Rotating before bounding: the transverse-field Ising model on a triangle

Each site has a spin ½ with Pauli matrices X, Y, Z, and a string is a product of these. Enclose the lowest eigenvalue E₀ of
  (a) H = −Z₁Z₂ − Z₁Z₃ − Z₂Z₃ − 2X₁ − X₂ − X₃
  (b) H = −2Z₁Z₂ − 2Z₁Z₃ − 2Z₂Z₃ − 2X₁ − 2X₂ − 3X₃

Bounds, including intermediate ones, are rounded outwards (lower ones down, upper ones up). Percentages come from the rounded numbers as printed.

(a) A sum Σ aP of mutually anticommuting strings squares to Σ a², so it is at least −√(Σ a²). Splitting the terms into such groups,
  −2X₁ − Z₁Z₂ ≥ −√(4 + 1) = −√5
  −X₂ − Z₂Z₃ ≥ −√(1 + 1) = −√2
  −X₃ − Z₁Z₃ ≥ −√(1 + 1) = −√2
and E₀ ≥ −2√2 − √5 ≥ −5.0645.

A unitary U = exp(iθG/2) keeps the spectrum but changes this bound, so G and θ can be chosen to improve it. A string P that anticommutes with G becomes U†PU = cP + i·sPG, where c = cos θ and s = sin θ. G = Y₁Z₂ with c = 0.6, s = −0.8 sends
  −Z₁Z₂ → −0.6Z₁Z₂ + 0.8X₁, −Z₁Z₃ → −0.6Z₁Z₃ + 0.8X₁Z₂Z₃, −2X₁ → −1.2X₁ − 1.6Z₁Z₂, −X₂ → −0.6X₂ + 0.8Y₁Y₂
and gives H′ = −2.2Z₁Z₂ − 0.4X₁ − 0.6Z₁Z₃ + 0.8X₁Z₂Z₃ − Z₂Z₃ − 0.6X₂ + 0.8Y₁Y₂ − X₃.

Grouping again,
  −0.4X₁ + 0.8Y₁Y₂ − 0.6Z₁Z₃ ≥ −1.078
  −0.6X₂ − 2.2Z₁Z₂ + 0.8X₁Z₂Z₃ ≥ −2.417
  −X₃ − Z₂Z₃ ≥ −1.415
so E₀ ≥ −4.91.

For an upper bound, use the original H and take the state (unnormalized, with Z = 1 on ↑):
  6|↑↑↑⟩ + 2|↑↑↓⟩ + 2|↑↓↑⟩ + 3|↑↓↓⟩ + 3|↓↑↑⟩ + 2|↓↑↓⟩ + 2|↓↓↑⟩ + 6|↓↓↓⟩ on sites 1, 2 and 3, with ⟨X₁⟩ = 44/53, ⟨X₂⟩ = ⟨X₃⟩ = 36/53, ⟨Z₁Z₂⟩ = ⟨Z₁Z₃⟩ = 27/53, ⟨Z₂Z₃⟩ = 37/53
This gives ⟨H⟩ = −27/53 − 27/53 − 37/53 − 2·(44/53) − 36/53 − 36/53 = −251/53 ≤ −4.7358.

Hence −4.91 ≤ E₀ ≤ −4.7358, a gap of 3.7% of the trial energy's depth below the spectrum's mean (at 0). Numerically (uncertified) E₀ ≈ −4.7588, so the lower bound has 87% of the slack.

(b) Grouping the terms,
  −2X₁ − 2Z₁Z₂ ≥ −√(4 + 4) = −2√2
  −2X₂ − 2Z₂Z₃ ≥ −√(4 + 4) = −2√2
  −3X₃ − 2Z₁Z₃ ≥ −√(9 + 4) = −√13
and E₀ ≥ −4√2 − √13 ≥ −9.2625.

G = Z₁Y₃ with c = 0.6, s = −0.8 sends
  −2Z₁Z₃ → −1.2Z₁Z₃ + 1.6X₃, −2Z₂Z₃ → −1.2Z₂Z₃ + 1.6Z₁Z₂X₃, −2X₁ → −1.2X₁ + 1.6Y₁Y₃, −3X₃ → −1.8X₃ − 2.4Z₁Z₃
and gives H′ = −2Z₁Z₂ − 3.6Z₁Z₃ − 0.2X₃ − 1.2Z₂Z₃ + 1.6Z₁Z₂X₃ − 1.2X₁ + 1.6Y₁Y₃ − 2X₂.

Grouping again,
  −1.2X₁ + 1.6Z₁Z₂X₃ − 3.6Z₁Z₃ ≥ −4.119
  −2X₂ − 2Z₁Z₂ ≥ −2.829
  −0.2X₃ − 1.2Z₂Z₃ + 1.6Y₁Y₃ ≥ −2.01
so E₀ ≥ −8.958.

For an upper bound, use the original H and take the state:
  5|↑↑↑⟩ + 2|↑↑↓⟩ + 2|↑↓↑⟩ + 2|↑↓↓⟩ + 2|↓↑↑⟩ + 2|↓↑↓⟩ + 2|↓↓↑⟩ + 5|↓↓↓⟩ on sites 1, 2 and 3, with ⟨X₁⟩ = ⟨X₂⟩ = ⟨X₃⟩ = 28/37, ⟨Z₁Z₂⟩ = ⟨Z₁Z₃⟩ = ⟨Z₂Z₃⟩ = 21/37
This gives ⟨H⟩ = −2·(21/37) − 2·(21/37) − 2·(21/37) − 2·(28/37) − 2·(28/37) − 3·(28/37) = −322/37 ≤ −8.7027.

Hence −8.958 ≤ E₀ ≤ −8.7027, a gap of 2.9% of the trial energy's depth below the spectrum's mean (at 0). Numerically E₀ ≈ −8.7190, so the lower bound has 94% of the slack.